Order of two Bloch levels at P in a body-centred cubic lattice with space group Im3̄m

A particle in the infinite continuum has H = −∇² + V, with

V = −2.5 C₁
C₁ = cos 2x cos y cos z + cyclic

Lengths are in units of a/2π and energies of (2πħ/a)²/2m, for a cube of side a. Reciprocal vectors G = (h, j, l) have integer entries with h + j + l even, and |G|² = h² + j² + l².

At Bloch vectors ±k, with k = (1/2, 1/2, 1/2), sector A is even under (x, y, z) → (z, y, x), and odd under (−y, z, x). Sector B is even under (−x, y, z) and (−z, y, −x), and odd under (x, −y, z). Bound their lowest levels, E_A and E_B, and Δ = E_B − E_A. “+ cyclic” adds the two images, under x → y → z → x, of all the terms before it in its sum.

Bounds are rounded outwards (lower ones down, upper ones up), and each term in a sum's upper bound is rounded up. Percentages, and bounds on Δ for this V, come from the printed numbers.

Term by term, V ≥ v = −(2.5×3) = −7.5.

Sector A has symmetrized waves of kinetic energy 0.75, 2.75, 4.75, …, of which seven are needed.

function | kinetic energy t | mean square
f₁ = sin(x/2) sin(y/2) sin(z/2) | 0.75 | 1/8
f₂ = sin(3x/2) sin(y/2) sin(z/2) + cyclic | 2.75 | 3/8
f₃ = sin(3x/2) sin(3y/2) sin(z/2) + cyclic | 4.75 | 3/8
f₄ = sin(5x/2) sin(y/2) sin(z/2) + cyclic | 6.75 | 3/8
f₅ = sin(3x/2) sin(3y/2) sin(3z/2) | 6.75 | 1/8
f₆ = sin(5x/2) sin(3y/2) sin(z/2) + sin(5x/2) sin(y/2) sin(3z/2) + cyclic | 8.75 | 3/4
f₇ = sin(5x/2) sin(3y/2) sin(3z/2) + cyclic | 10.75 | 3/8

C₁f₁ = −(1/8) f₂ + (1/4) f₃ + (1/8) f₄ − (3/8) f₅ − (1/8) f₆ + (1/8) f₇
Vf₁ = 0.3125 f₂ − 0.625 f₃ − 0.3125 f₄ + 0.9375 f₅ + 0.3125 f₆ − 0.3125 f₇

So f₁ has energy θ = 0.75, and squared couplings (after normalization) w₂ = 0.3125²×3 = 75/256, w₃ = 0.625²×3 = 1.171875, w₄ = 0.3125²×3 = 75/256, w₅ = 0.9375² = 225/256, w₆ = 0.3125²×6 = 0.5859375 and w₇ = 0.3125²×3 = 75/256. W = V − v is nonnegative with mean 7.5 in f₁, so Cauchy–Schwarz gives W ≥ |Wf₁⟩⟨Wf₁|/⟨f₁, Wf₁⟩ (Aronszajn). This rank-one term lifts the lowest level of −∇² + v from −6.75 to at least E, for any E between that and the next level, −4.75, at which Σ w/(t + v − E) ≤ 7.5²/(E + 6.75) − 7.5. At E = −4.77 the left side is (75/256)/0.02 + 1.171875/2.02 + 1.171875/4.02 + 0.5859375/6.02 + (75/256)/8.02 ≤ 14.649 + 0.581 + 0.292 + 0.098 + 0.037 = 15.657 and the right is at least 20.909, so E_A ≥ −4.77. V averages 0 in f₃, so f₁ + u f₃ has energy (0.75 − 3.75 u + 14.25 u²)/(1 + 3 u²), and u = 0.15 gives E_A ≤ 0.48.

Sector B starts at t = 0.75, 2.75, 2.75, …, of which twelve are needed.

function | t | mean square
g₁ = cos(x/2) sin(y/2) cos(z/2) | 0.75 | 1/8
g₂ = cos(3x/2) sin(y/2) cos(z/2) + cos(x/2) sin(y/2) cos(3z/2) | 2.75 | 1/4
g₃ = cos(x/2) sin(3y/2) cos(z/2) | 2.75 | 1/8
g₄ = cos(3x/2) sin(y/2) cos(3z/2) | 4.75 | 1/8
g₅ = cos(5x/2) sin(y/2) cos(z/2) + cos(x/2) sin(y/2) cos(5z/2) | 6.75 | 1/4
g₆ = cos(3x/2) sin(3y/2) cos(3z/2) | 6.75 | 1/8
g₇ = cos(x/2) sin(5y/2) cos(z/2) | 6.75 | 1/8
g₈ = cos(5x/2) sin(3y/2) cos(z/2) + cos(x/2) sin(3y/2) cos(5z/2) | 8.75 | 1/4
g₉ = cos(5x/2) sin(y/2) cos(3z/2) + cos(3x/2) sin(y/2) cos(5z/2) | 8.75 | 1/4
g₁₀ = cos(3x/2) sin(5y/2) cos(z/2) + cos(x/2) sin(5y/2) cos(3z/2) | 8.75 | 1/4
g₁₁ = cos(5x/2) sin(3y/2) cos(3z/2) + cos(3x/2) sin(3y/2) cos(5z/2) | 10.75 | 1/4
g₁₂ = cos(3x/2) sin(5y/2) cos(3z/2) | 10.75 | 1/8

C₁g₁ = −(1/8) g₂ − (1/8) g₃ − (1/4) g₄ − (1/8) g₅ + (1/8) g₆ + (1/8) g₇ + (1/8) g₈ − (1/8) g₉ + (1/8) g₁₀ + (1/8) g₁₁ + (1/8) g₁₂
Vg₁ = 0.3125 g₂ + 0.3125 g₃ + 0.625 g₄ + 0.3125 g₅ − 0.3125 g₆ − 0.3125 g₇ − 0.3125 g₈ + 0.3125 g₉ − 0.3125 g₁₀ − 0.3125 g₁₁ − 0.3125 g₁₂

Here θ = 0.75, and w₂ = 0.3125²×2 = 0.1953125, w₃ = 0.3125² = 25/256, w₄ = 0.625² = 0.390625, w₅ = 0.3125²×2 = 0.1953125, w₆ = 0.3125² = 25/256, w₇ = 0.3125² = 25/256, w₈ = 0.3125²×2 = 0.1953125, w₉ = 0.3125²×2 = 0.1953125, w₁₀ = 0.3125²×2 = 0.1953125, w₁₁ = 0.3125²×2 = 0.1953125 and w₁₂ = 0.3125² = 25/256. Now W has mean 7.5, and E = −4.77 lies between −6.75 and −4.75. The sum is (75/256)/0.02 + 0.390625/2.02 + 0.390625/4.02 + 0.5859375/6.02 + (75/256)/8.02 ≤ 14.649 + 0.194 + 0.098 + 0.098 + 0.037 = 15.076, against 7.5²/1.98 − 7.5 ≥ 20.909, so E_B ≥ −4.77. V averages 0.625 in g₂, so g₁ + u g₂ has energy (0.75 + 1.25 u + 6.75 u²)/(1 + 2 u²), and u = −0.12 gives E_B ≤ 0.68.

So far −5.25 ≤ Δ ≤ 5.45, which leaves the order open. Now let P project on a sector's n functions of least kinetic energy, listed above or not. Ritz's upper bound ignores the rest. Schur's lower bound keeps the couplings to them, but lowers V to −7.5 among them. Aronszajn's lowers W = V + 7.5 ≥ 0 to WP(PWP)⁻¹PW, and also bounds the second level, which Temple's inequality needs.

sector | n | Ritz (upper) | Schur | Aronszajn | Temple | (upper − best lower)/splitting | time
A | 1 | 0.75 | −4.82 | −4.77 | no bound | 522% | 4 ms
A | 3 | 0.05 | −2.04 | −1.69 | no bound | 165% | 4 ms
A | 7 | −0.52 | −0.77 | −0.73 | −1.37 | 20% | 4 ms
A | 16 | −0.650 | −0.662 | −0.662 | −0.743 | 1.1% | 5 ms
A | 39 | −0.659223 | −0.659268 | −0.659266 | −0.660004 | 0.0041% | 7 ms
A | 86 | −0.65926145 | −0.65926147 | −0.65926147 | −0.65926184 | 1.9×10⁻⁶% | 15 ms
B | 1 | 0.75 | −4.81 | −4.77 | no bound | 522% | 4 ms
B | 3 | 0.64 | −2.90 | −2.83 | no bound | 328% | 4 ms
B | 8 | 0.49 | −0.01 | 0.03 | −1.04 | 44% | 5 ms
B | 22 | 0.4003 | 0.3968 | 0.3968 | 0.3795 | 0.33% | 6 ms
B | 50 | 0.398204 | 0.398139 | 0.398140 | 0.397457 | 0.0061% | 11 ms
B | 112 | 0.39815479 | 0.39815453 | 0.39815453 | 0.39814924 | 2.5×10⁻⁵% | 28 ms

Hence 1.05741598 ≤ Δ ≤ 1.05741626, and A is lower. Among all the levels at this k (uncertified), E_A is band 1 and E_B is shared by bands 2 to 4.

First-order perturbation theory gives Δ = 0, missing the splitting. Second order gives 0.75 − (75/256)/2 − 1.171875/4 − 1.171875/6 − 0.5859375/8 − (75/256)/10 ≈ 0.013 for A, which is provably too high, by about 64% of |Δ|. For B it gives 0.75 − (75/256)/2 − 0.390625/4 − 0.390625/6 − 0.5859375/8 − (75/256)/10 ≈ 0.338, which is provably too low, by about 5.7% of |Δ|.

With λV in place of V, the two unrounded second-order sums predict Δ ≈ 0.3255 λ².

λ | predicted | certified Δ
−1 | 0.326 | [0.0375, 0.0376]
0.25 | 0.0203 | [0.0303, 0.0304]
0.5 | 0.0814 | [0.175, 0.176]
1 | 0.326 | [1.05, 1.06]
2 | 1.30 | [4.18, 4.19]
4 | 5.21 | [9.20, 9.21]